The order of the low levels of Li₂H₂⁶⁺ (line, R = 1.25 bohr)

Two electrons move in the continuum around fixed nuclei: Li(1), Li(2), H(1) and H(2) lie on a line in that order, with spacing R, where R = 1.25. In atomic units Ĥ = h₁ + h₂ + 1/r₁₂, with h = −∇²/2 − 3/r_Li(1) − 3/r_Li(2) − 1/r_H(1) − 1/r_H(2). Energies omit the nuclear repulsion, 1/1.25 + 3/1.25 + 9/1.25 + 2·3/2.5 + 3/3.75 = 13.6. The point group is C∞v, of whose rotations about the z axis only multiples of 45° are used to sort the states. Levels are numbered 1¹Σ⁺, 2¹Σ⁺, … in each sector. How much of their order can be proved?

Bounds are rounded outwards (lower ones down, upper ones up). Gaps come from the printed numbers.

The states of h below −1.98 are counted by the eigenvalues above 1 of its Birman–Schwinger kernel. Expanding that in 1540 Sturmians, with a bound on the rest, shows that eigenvalue number 18 is at most 0.977, so there are only 17: 7×σ + 4×π + δ. Gaussian orbitals |i⟩ approximate those, and 4×σ + 2×π more allow for correlation. Bounds on their residuals prove h ≥ Σ eᵢ|i⟩⟨i| − 1.98(1 − P), where P projects on all 25. These are the main ones used below, with their radius about the centre of charge, their mean inverse distance from each kind of centre (which shows where they sit) and their e:

orbital | √⟨r²⟩ | ⟨1/r_Li(1)⟩ | ⟨1/r_Li(2)⟩ | ⟨1/r_H(1)⟩ | ⟨1/r_H(2)⟩ | e
1σ | 0.807 | 1.41 | 2.39 | 0.67 | 0.36 | −8.346
2σ | 1.18 | 2.47 | 1.55 | 0.55 | 0.31 | −7.199
3σ | 1.48 | 0.53 | 0.93 | 1.49 | 0.71 | −4.289
1π | 1.32 | 0.82 | 0.97 | 0.56 | 0.34 | −4.086
4σ | 1.6 | 0.86 | 0.93 | 0.51 | 0.32 | −3.367

Without repulsion a configuration has its bare energy, the sum of its e. A state with an electron outside P is only known to lie above −8.346 − 1.98 = −10.326, a ceiling on every bound from these orbitals. Bazley's projection restores part of the repulsion: by Cauchy–Schwarz, 1/r₁₂ is at least the operator that is (Q r₁₂ Q)⁻¹ on a set Q of configurations and 0 elsewhere, so that replacement lowers every level. Here Q holds all 625 products, and the true Ĥ in the same space gives upper bounds (20 s). Each gap is relative to the level's distance below the one-electron ion at −8.343.

level | leading configuration (uncertified) | its bare energy | lower | upper | gap
1¹Σ⁺ | (1σ)² 91% | −8.346 − 8.346 = −16.692 | −15.450 | −15.382 | 0.97%
1³Σ⁺ | 1σ 2σ over 99% | −8.346 − 7.199 = −15.545 | −14.756 | −14.738 | 0.28%
2¹Σ⁺ | 1σ 2σ 89% | −8.346 − 7.199 = −15.545 | −14.051 | −13.887 | 3.0%
3¹Σ⁺ | (2σ)² 89% | −7.199 − 7.199 = −14.398 | −13.059 | −12.898 | 3.5%
2³Σ⁺ | 1σ 3σ 96% | −8.346 − 4.289 = −12.635 | −12.009 | −11.989 | 0.55%
4¹Σ⁺ | 1σ 3σ 92% | −8.346 − 4.289 = −12.635 | −11.938 | −11.893 | 1.3%
1³Π | 1σ 1π 98% | −8.346 − 4.086 = −12.432 | −11.661 | −11.637 | 0.73%
1¹Π | 1σ 1π 96% | −8.346 − 4.086 = −12.432 | −11.562 | −11.509 | 1.7%
3³Σ⁺ | 1σ 4σ 86% | −8.346 − 3.367 = −11.713 | −11.056 | −11.026 | 1.1%
5¹Σ⁺ | 1σ 4σ 69% | −8.346 − 3.367 = −11.713 | −11.013 | −10.958 | 2.1%
4³Σ⁺ | 2σ 3σ 92% | −7.199 − 4.289 = −11.488 | −10.937 | −10.918 | 0.74%

The same calculation puts every other level at −10.882 or above, so exactly 5·1 + 1·2 + 4·3 + 1·6 = 25 states lie lower, counting each level's spin and spatial degeneracy. The proved order is 1¹Σ⁺ < 1³Σ⁺ < 2¹Σ⁺ < 3¹Σ⁺ < 2³Σ⁺ < 4¹Σ⁺ < 1³Π < 1¹Π < 3³Σ⁺ < 5¹Σ⁺ < 4³Σ⁺.

Separate Temple–Lehmann bounds with correlated Gaussians narrow 1¹Σ⁺ to [−15.3875729, −15.3874746], 1³Σ⁺ to [−14.7392593, −14.7392276] and 1³Π to [−11.64186, −11.64063].

Where one configuration makes up at least half of both a triplet and a singlet of the same symmetry, the best of these enclosures test Hund's rule. The means are those of the pure configuration in each spin:

configuration | levels | ⟨r₁₂⟩ | ⟨1/r₁₂⟩ | singlet − triplet | lower level
1σ 2σ | 1³Σ⁺, 2¹Σ⁺ | 1.37, 0.811 | 0.812, 1.75 | [0.6882276, 0.8522593] | triplet
1σ 3σ | 2³Σ⁺, 4¹Σ⁺ | 1.75, 1.71 | 0.683, 0.816 | [0.051, 0.116] | triplet
1σ 1π | 1³Π, 1¹Π | 1.42, 1.28 | 0.824, 1.00 | [0.07863, 0.13286] | triplet
1σ 4σ | 3³Σ⁺, 5¹Σ⁺ | 1.61, 1.59 | 0.727, 0.852 | [0.013, 0.098] | triplet